Blume–Capel model on the rectangular lattice, with J₁, J₂, J₄, h and D

The infinite rectangular lattice consists of the integer points (x, y), with metric R² = x² + 2y². Each site has a spin S = 0 or ±1, and H = Σ J SᵢSⱼ + Σ D Sᵢ² − Σ h Sᵢ, counting each pair once, with couplings labelled by symmetry class.

class | R² | example | pairs per site
1 | 1 | (0,0) to (1,0) | 1
2 | 2 | (0,0) to (0,1) | 1
4 | 4 | (0,0) to (2,0) | 1

Bound the ground-state energy per site, E₀, for (J₁, J₂, J₄, h, D) = (20, −15, 11, 58, 21), (10, 2, 4, 3, 8), (−3, 1, 1, 1, 2), (12, −4, 12, 3, 4), (8, 5, 1, 18, 7), (20, 18, 18, 57, 21) and (3, 1, 2, 3, 1).

With spatial averages M = ⟨S⟩, Q = ⟨S²⟩ and C = ⟨SᵢSⱼ⟩, the energy per site is E = J₁C₁ + J₂C₂ + J₄C₄ − hM + DQ. An inequality that holds in every state of a small cluster can be averaged over all the cluster's symmetry images. That makes it a linear constraint on these moments in any configuration, periodic or not. Below, a, b, c, … are the values on a cluster's sites, in order, and brackets give the classes of their pairs. Each step adds a constraint that the last optimum violates, and minimizes E again. The steps were picked from a wider search, with the final certificate known.

For (20, −15, 11, 58, 21), E = −58M + 21Q + 20C₁ − 15C₂ + 11C₄. Term by term, E ≥ −104 at the moments (M, Q, C₁, C₂, C₄) = (1, 0, −1, 1, −1).
On the site a (0,0), the integer N = a has ⟨N⟩ = M and ⟨N²⟩ = Q, so N(N−1) ≥ 0 gives L₁ = −M + Q ≥ 0. It was −1 at the last optimum; now linear programming gives E ≥ −83 at (1, 1, −1, 1, −1).
On (0,0), (1,0) [in class 1], (a+b−1)(a+b−2) ≥ 0 gives L₂ = 1 − 3M + Q + C₁ ≥ 0. It was −2; now E ≥ −46 at (0, 0, −1, 1, −1).
On (0,0), (2,0) [in class 4], (a+b)(a+b−1) ≥ 0 gives L₃ = −M + Q + C₄ ≥ 0. It was −1; now E ≥ −122/3 at (1/3, 1, −1, 1, −2/3).
On the sites of L₂, (a+b)(a+b−1) ≥ 0 gives L₄ = −M + Q + C₁ ≥ 0. It was −1/3; now E ≥ −77/2 at (1/2, 1, −1/2, 1, −1/2).
On the sites of L₃, −a − b + ab ≥ −1 in all 3² states, so L₅ = 1 − 2M + C₄ ≥ 0. It was −1/2; now E ≥ −67/2 at (1/2, 1/2, 0, 1, 0).
On (0,0), (0,1) [in class 2], (a−b)(a−b−1) ≥ 0 gives L₆ = Q − C₂ ≥ 0. It was −1/2; now E ≥ −33 at (1/2, 1, −1/2, 1, 0).
On the sites of L₂, −a − b + ab ≥ −1 in all 3² states, so L₇ = 1 − 2M + C₁ ≥ 0. It was −1/2; now E ≥ −26 at (1/2, 1/2, 0, 1/2, 0).
On the straight row a (0,0), b (1,0), c (2,0) [ab, bc in class 1; ac in 4], (a+b+c−1)(a+b+c−2) ≥ 0 gives L₈ = 2 − 9M + 3Q + 4C₁ + 2C₄ ≥ 0. It was −1; now E ≥ −73/3 at (2/3, 2/3, 1/3, 2/3, 1/3).
The certificate is E + 73/3 = L₁ + (23/3)L₅ + 15L₆ + (40/3)L₇ + (5/3)L₈, in which no term is negative. From above, a search of periodic cells suggests S = 0 where x ≡ 0 mod 3; otherwise S = +1 (3-site cell). Per cell SᵢSⱼ sums to 1 over 3, 2 over 3 and 1 over 3 pairs, which matches the optimum, so E₀ = −73/3.
Relative to the ordering energy (a uniformly random configuration’s energy minus this one’s), 14 + 73/3 = 115/3, the gap went 208%, 153%, 57%, 43%, 37%, 24%, 23%, 4.3%, 0, and dropping one constraint reopens it to 20% (L₅), 13% (L₆), 9.2% (L₇) or 4.3% (L₈). Dropping just L₁ costs nothing. For general couplings the multipliers are (J₂ + h + D − 2J₁ − 2J₄)/2 on L₁, (J₄ + h − 2J₁ − J₂ − D)/3 on L₅, −J₂ on L₆, (2h − J₁ − 2J₂ − 4J₄ − 2D)/3 on L₇ and (2J₁ + J₂ + 2J₄ − h + D)/6 on L₈. Varying h alone, the proof holds for 56 ≤ h ≤ 68. Below 56 the structure is beaten by S = −1 where x ≡ 0 mod 3; otherwise S = +1 (3-site cell), with moments (1/3, 1, −1/3, 1, −1/3). Above 68 it is beaten by S = +1 everywhere, with moments (1, 1, 1, 1, 1).

For (10, 2, 4, 3, 8), E = −3M + 8Q + 10C₁ + 2C₂ + 4C₄. With L₁ to L₈, E ≥ −13 at (−1, 0, −1, −1, −1).
On the sites of L₂, (a+b)(a+b+1) ≥ 0 gives L₉ = M + Q + C₁ ≥ 0. It was −2; now E ≥ −7 at (−1/13, 1, −12/13, −1, −1).
On the sites of L₈, (a+b+c)(a+b+c−1) ≥ 0 gives L₁₀ = −3M + 3Q + 4C₁ + 2C₄ ≥ 0. It was −32/13; now E ≥ −17/7 at (−3/7, 1, −4/7, −1, −1).
On the sites of L₆, (a+b)(a+b+1) ≥ 0 gives L₁₁ = M + Q + C₂ ≥ 0. It was −3/7; now E ≥ −2 at (0, 1, −1, −1, 1/2).
On the sites of L₈, a² + 2b² + c² + 3ab + 2ac + 3bc ≥ 0 in all 3³ states, so L₁₂ = 2Q + 3C₁ + C₄ ≥ 0. It was −1/2; now E ≥ −7/6 at (1/6, 5/6, −2/3, −1, 1/3).
On the sites of L₆, (a+b)(a+b−1) ≥ 0 gives L₁₃ = −M + Q + C₂ ≥ 0. It was −1/3; now E ≥ −1 at (0, 1, −1/2, −1, −1/2).
On the sites of L₈, ab + ac + bc ≥ −1 in all 3³ states, so L₁₄ = 1 + 2C₁ + C₄ ≥ 0. It was −1/2; now E ≥ −2/3 at (0, 2/3, −1/3, −2/3, −1/3).
The certificate is E + 2/3 = (2/3)L₁₀ + (1/2)L₁₁ + 2L₁₂ + (3/2)L₁₃ + (2/3)L₁₄. Take S = −1 where 2x + 3y ≡ 0, 1 mod 6; S = +1 for 3, 4; otherwise S = 0 (6-site cell). Per cell SᵢSⱼ sums to −2 over 6, −4 over 6 and −2 over 6 pairs, which matches the optimum, so E₀ = −2/3.
Relative to the ordering energy, 16/3 + 2/3 = 6, the gap went 206%, 106%, 29%, 22%, 8.3%, 5.6%, 0, and dropping one constraint reopens it to 4.4% (L₁₀), 1.4% (L₁₁), 11% (L₁₂), 8.3% (L₁₃) or 5.6% (L₁₄). The simpler choice of S = −1 where x + y ≡ 0 mod 2; otherwise S = +1 (2-site cell) has moments (0, 1, −1, −1, 1), so the certificate's nonzero term is L₁₀ = 1, and it lies (2/3)·1 = 2/3 above the lower bound.

For (−3, 1, 1, 1, 2), E = −M + 2Q − 3C₁ + C₂ + C₄. With L₁ to L₁₄, E ≥ −3 at (0, 0, 1, 0, 0).
On the sites of L₂, (a−b)(a−b−1) ≥ 0 gives L₁₅ = Q − C₁ ≥ 0. It was −1, but (0, 1, 1, −1, −1) still reaches −3.
On the sites of L₈, (2a−3b+2c)(2a−3b+2c−1) ≥ 0 gives L₁₆ = −M + 17Q − 24C₁ + 8C₄ ≥ 0. It was −15; now E ≥ −9/8 at (0, 1, 1, −1, 7/8).
On the sites of L₈, −ab + ac − bc ≥ −1 in all 3³ states, so L₁₇ = 1 − 2C₁ + C₄ ≥ 0. It was −1/8; now E ≥ −1 at (1, 1, 1, 0, 1).
The certificate is E + 1 = L₁₃ + L₁₅ + L₁₇. Take S = −1 where y ≡ 0 mod 2; otherwise S = +1 (2-site cell). Per cell SᵢSⱼ sums to 2 over 2, −2 over 2 and 2 over 2 pairs, and the moments are (0, 1, 1, −1, 1), so E₀ = −1.
Relative to the ordering energy, 4/3 + 1 = 7/3, the gap went 86%, 86%, 5.4%, 0, and dropping one constraint reopens it to 43% (L₁₃), 2.5% (L₁₅) or 5.4% (L₁₇). The simpler choice of S = +1 everywhere has moments (1, 1, 1, 1, 1), so the certificate's nonzero term is L₁₃ = 1, and it lies 1 above the lower bound.

For (12, −4, 12, 3, 4), E = −3M + 4Q + 12C₁ − 4C₂ + 12C₄. With L₁ to L₁₇, E ≥ −12 at (0, 1, 0, 1, −1).
The certificate is E + 12 = (3/2)L₅ + 4L₆ + 6L₁₄ + (9/2)(1 + C₄). Take S = −1 where x ≡ 0, 1 mod 4; otherwise S = +1 (4-site cell). Per cell SᵢSⱼ sums to 0 over 4, 4 over 4 and −4 over 4 pairs, which matches the optimum, so E₀ = −12.
Relative to the ordering energy, 8/3 + 12 = 44/3, dropping one constraint reopens the gap to 3.4% (L₆) or 25% (L₁₄). Dropping just L₅ costs nothing. For general couplings the multipliers are J₂ + D on L₃, (h − J₂ − D)/2 on L₅, −J₂ on L₆, J₁/2 on L₁₄ and (2J₄ − J₁ − J₂ − h − D)/2 on (1 + C₄). Varying h alone, the proof holds for 0 ≤ h ≤ 12. Above 12 the structure is beaten by S = −1 where x ≡ 0 mod 3; otherwise S = +1 (3-site cell), with moments (1/3, 1, −1/3, 1, −1/3).

For (8, 5, 1, 18, 7), E = −18M + 7Q + 8C₁ + 5C₂ + C₄. With L₁ to L₁₇, E ≥ −11/2 at (1/3, 2/3, −1/3, −1/3, 1/6).
On the sites of L₈, −a − 2b − c + 2b² + 2ab + ac + 2bc ≥ −1 in all 3³ states, so L₁₈ = 1 − 4M + 2Q + 4C₁ + C₄ ≥ 0. It was −1/6; now E ≥ −43/8 at (3/8, 5/8, −1/4, −1/4, 1/4).
On the sites of L₈, −3a − 5b − 3c + a² + 3b² + c² + 4ab + 2ac + 4bc ≥ −2 in all 3³ states, so L₁₉ = 2 − 11M + 5Q + 8C₁ + 2C₄ ≥ 0. It was −1/2; now E ≥ −16/3 at (1/3, 1, −1/3, −2/3, −1/3).
On the sites of L₆, −a − b + ab ≥ −1 in all 3² states, so L₂₀ = 1 − 2M + C₂ ≥ 0. It was −1/3; now E ≥ −21/4 at (1/4, 3/4, −1/2, −1/2, 1/2).
The certificate is E + 21/4 = 4L₇ + (19/4)L₁₃ + (1/2)L₁₈ + (1/4)L₁₉ + (1/4)L₂₀. Take S = −1 where x − y ≡ 0 mod 4; S = 0 for 2; otherwise S = +1 (4-site cell). Per cell SᵢSⱼ sums to −2 over 4, −2 over 4 and 2 over 4 pairs, which matches the optimum, so E₀ = −21/4.
Relative to the ordering energy, 14/3 + 21/4 = 119/12, the gap went 2.5%, 1.3%, 0.84%, 0, and dropping one constraint reopens it to 1.5% (L₁₃), 1.3% (L₁₈), 1.3% (L₁₉) or 0.84% (L₂₀). Dropping just L₇ costs nothing. As C₄ = 1/2 − 4L₇ − (5/2)L₁₃ + (1/2)L₁₉ + (5/2)L₂₀, any configuration within ε of E₀ has 1/2 − ε ≤ C₄ ≤ 1/2 + 10ε.

For (20, 18, 18, 57, 21), E = −57M + 21Q + 20C₁ + 18C₂ + 18C₄. With L₁ to L₂₀, E ≥ −58/3 at (1/6, 5/6, −1/6, −2/3, −2/3).
On the straight row a (−1,0), b (0,0), c (1,0), d (2,0), e (3,0), add these lines, whose means follow the arrows:
  −(a + e) − 2(b + d) − 3c → −9M
  3c² + b² + d² → 5Q
  2(bc + cd) + ab + de → 6C₁
  2(ac + bd + ce) → 6C₄
Over 3⁵ states the least sum is −2, so L₂₁ = 2 − 9M + 5Q + 6C₁ + 6C₄ ≥ 0. It was −1/3; now E ≥ −166/9 at (1/6, 5/6, −2/9, −2/3, −5/9).
On the sites of L₂₁, add:
  −(b + d) − 2(a + e) − 5c → −11M
  5c² + b² + d² → 7Q
  4(bc + cd) + 2(ab + de) → 12C₁
  4(ac + ce) + 2bd → 10C₄
Over 3⁵ states the least sum is −4, so L₂₂ = 4 − 11M + 7Q + 12C₁ + 10C₄ ≥ 0. It was −2/9; now E ≥ −92/5 at (1/5, 4/5, −1/5, −3/5, −1/2).
The certificate is E + 92/5 = (4/5)L₁₀ + (26/5)L₁₃ + (64/5)L₂₀ + (12/5)L₂₁ + (1/5)L₂₂. Take S = 0 where x + 5y ≡ 0, 2 mod 10; S = −1 for 3, 6, 9; otherwise S = +1 (10-site cell). Per cell SᵢSⱼ sums to −2 over 10, −6 over 10 and −5 over 10 pairs, which matches the optimum, so E₀ = −92/5.
Relative to the ordering energy, 14 + 92/5 = 162/5, the gap went 2.9%, 0.14%, 0, and dropping one constraint reopens it to 0.71% (L₁₀), 2.5% (L₁₃), 13% (L₂₀), 1.9% (L₂₁) or 0.14% (L₂₂). As C₂ = −3/5 − (3/10)L₁₀ + (4/5)L₁₃ + (1/5)L₂₀ − (2/5)L₂₁ + (3/10)L₂₂, any configuration within ε of E₀ has −3/5 − (3/8)ε ≤ C₂ ≤ −3/5 + (3/2)ε.

For (3, 1, 2, 3, 1), E = −3M + Q + 3C₁ + C₂ + 2C₄. With L₁ to L₂₂, E ≥ −21/10 at (1/10, 9/10, −1/10, −4/5, −4/5).
On the straight row a (−3,0), b (−2,0), c (−1,0), d (0,0), e (1,0), f (2,0), g (3,0), k (4,0), l (5,0), add:
  −(a + l) − 2(c + e + g) → −8M
  2(c² + e² + g²) → 6Q
  4(cd + de + ef + fg) + 2(bc + gk) + ab + kl → 22C₁
  4(ce + eg) + 2(ac + gl) + bd + df + fk → 15C₄
Over 3⁹ states the least sum is −9, so L₂₃ = 9 − 8M + 6Q + 22C₁ + 15C₄ ≥ 0. It was −3/5; now E ≥ −49/24 at (1/6, 5/6, −7/24, −2/3, −5/12).
The certificate is E + 49/24 = (1/24)L₁₀ + (1/8)L₁₃ + (1/24)L₁₄ + (7/8)L₂₀ + (1/8)L₂₃. Take S = −1 where x − y ≡ 0 mod 3; otherwise S = +1 (3-site cell). Per cell SᵢSⱼ sums to −1 over 3, −1 over 3 and −1 over 3 pairs, and the moments are (1/3, 1, −1/3, −1/3, −1/3), so −49/24 ≤ E₀ ≤ −2. The gap, (1/8)·(1/3) = 1/24, comes from L₁₃ = 1/3. The search did not close it.
Relative to the ordering energy, 2/3 + 2 = 8/3, the gap went 3.8%, 1.6%, and dropping one constraint widens it to 2.0% (L₁₀), 2.3% (L₁₃), 1.9% (L₁₄), 13% (L₂₀) or 3.8% (L₂₃). The simpler choice of S = −1 where x + y ≡ 0 mod 2; otherwise S = +1 (2-site cell) has moments (0, 1, −1, −1, 1), so the certificate's nonzero terms are L₁₀ = 1 and L₂₃ = 8, and it lies (1/24)·1 + (1/8)·8 = 25/24 above the lower bound.

The searches whose results were kept took 0.6 s.